The best order of 6 unequal line charges in a linear harmonic trap

6 classical particles move on the x axis: 3 of kind A (charge q = 1, trap energy 0.5x² + 0.1x), 2 of kind B (charge q = 2, trap energy x² + 0.2x) and 1 of kind C (charge q = 4, trap energy 2x² − 0.4x). A pair at distance r adds −qq′ ln r. Find the order in the ground state, and enclose its energy E₀.

Bounds, including the cost of other orders, are rounded outwards (lower ones down, upper ones up), and the closest rival's energy down and its slack up. Percentages come from the printed bounds.

In a fixed order each pair energy is convex in x′ − x, so it lies above its tangent at trial positions, a constant force qq′/r. The particles then decouple. With G the net force on one from the others and the linear term, minimizing kx²/2 − Gx, where k = q, gives E ≥ E_trial − Σ (kx − G)²/(2k) for that whole order. Take AABBAC at −3.67, −2.74, −1.64, −0.33, 0.71, 2.33. For each later particle, a row gives the distance, the pair energy and the force on that particle.
A₁ | 0.93, 0.072571, 1.075 | 2.03, −1.416072, 0.985 | 3.34, −2.411942, 0.599 | 4.38, −1.477049, 0.228 | 6, −7.167038, 0.667
A₂ | 1.1, −0.19062, 1.818 | 2.41, −1.759253, 0.83 | 3.45, −1.238374, 0.29 | 5.07, −6.493363, 0.789
B₃ | 1.31, −1.080109, 3.053 | 2.35, −1.708831, 0.851 | 3.97, −11.030129, 2.015
B₄ | 1.04, −0.078441, 1.923 | 2.66, −7.826609, 3.008
A₅ | 1.62, −1.929705, 2.469
particle | G | kx | slack
A₁ | −3.654 | −3.67 | 0.00013
A₂ | −2.752 | −2.74 | 7.2×10⁻⁵
B₃ | −3.316 | −3.28 | 0.00032
B₄ | −0.649 | −0.66 | 3.0×10⁻⁵
A₅ | 0.723 | 0.71 | 8.5×10⁻⁵
C₆ | 9.348 | 9.32 | 9.8×10⁻⁵
The rows' pair energies sum to −12.39953 − 9.68161 − 13.819069 − 7.90505 − 1.929705, and the trap adds 22.500600. The minimum for AABBAC is therefore in [−23.23510, −23.23436].

trial for AABBAC | lower | upper | gap/(Σ_pairs qq′)
equal spacing 1.2 from −3.9, matched to the equilibrium | −24.9 | −22.6 | 4.9%
equilibrium rounded to 0.1 | −23.276 | −23.215 | 0.13%
equilibrium rounded to 0.01 | −23.23510 | −23.23436 | 0.0016%
equilibrium rounded to 0.001 | −23.2345924 | −23.2345891 | 7.0×10⁻⁶%
Here Σ_pairs qq′ = 47.

The closest rival, AAABBC, taken at −3.68, −2.77, −1.98, −0.95, 0.37, 2.33, has the unbalanced forces 0.001, −0.017, 0.013, 0.004, −0.009, −0.021, so it can't go below its energy less its slack, −23.2179 − 0.0004 = −23.2183. Certifying all 60 orders at their equilibria, in interval arithmetic, took 0.08 s. The table has the lowest 14 and the highest two.
rank | order | spacings | E, at least
1 | AABBAC | 0.92, 1.10, 1.32, 1.04, 1.62 | −23.2345901
2 | AAABBC | 0.91, 0.79, 1.03, 1.32, 1.96 | −23.2180
3 | AABABC | 0.92, 1.09, 1.02, 1.02, 1.95 | −23.2023
4 | ABABAC | 1.25, 1.06, 1.01, 1.04, 1.62 | −23.1794
5 | ABBAAC | 1.26, 1.36, 1.00, 0.75, 1.60 | −23.1633
6 | ABAABC | 1.25, 1.04, 0.73, 1.00, 1.95 | −23.1355
7 | AABBCA | 0.93, 1.11, 1.34, 1.90, 1.78 | −23.115
8 | ABBACA | 1.26, 1.37, 1.04, 1.57, 1.77 | −23.077
9 | ABABCA | 1.26, 1.07, 1.03, 1.89, 1.77 | −23.064
10 | BAABAC | 1.13, 0.75, 1.00, 1.03, 1.62 | −23.039
11 | BABAAC | 1.14, 1.04, 0.99, 0.75, 1.60 | −23.034
12 | BAAABC | 1.12, 0.74, 0.72, 1.00, 1.94 | −22.992
13 | BBAAAC | 1.46, 1.00, 0.72, 0.74, 1.59 | −22.985
14 | BABACA | 1.15, 1.05, 1.04, 1.56, 1.77 | −22.949
59 | CBAAAB | 1.80, 0.98, 0.71, 0.73, 1.11 | −19.31
60 | CAAABB | 1.46, 0.71, 0.70, 0.99, 1.45 | −19.29
The first equilibrium's energy is at most −23.2345900. So −23.2345901 ≤ E₀ ≤ −23.2345900, and the ground state is AABBAC. Any other order costs at least 0.016 more, about 0.034% of Σ_pairs qq′.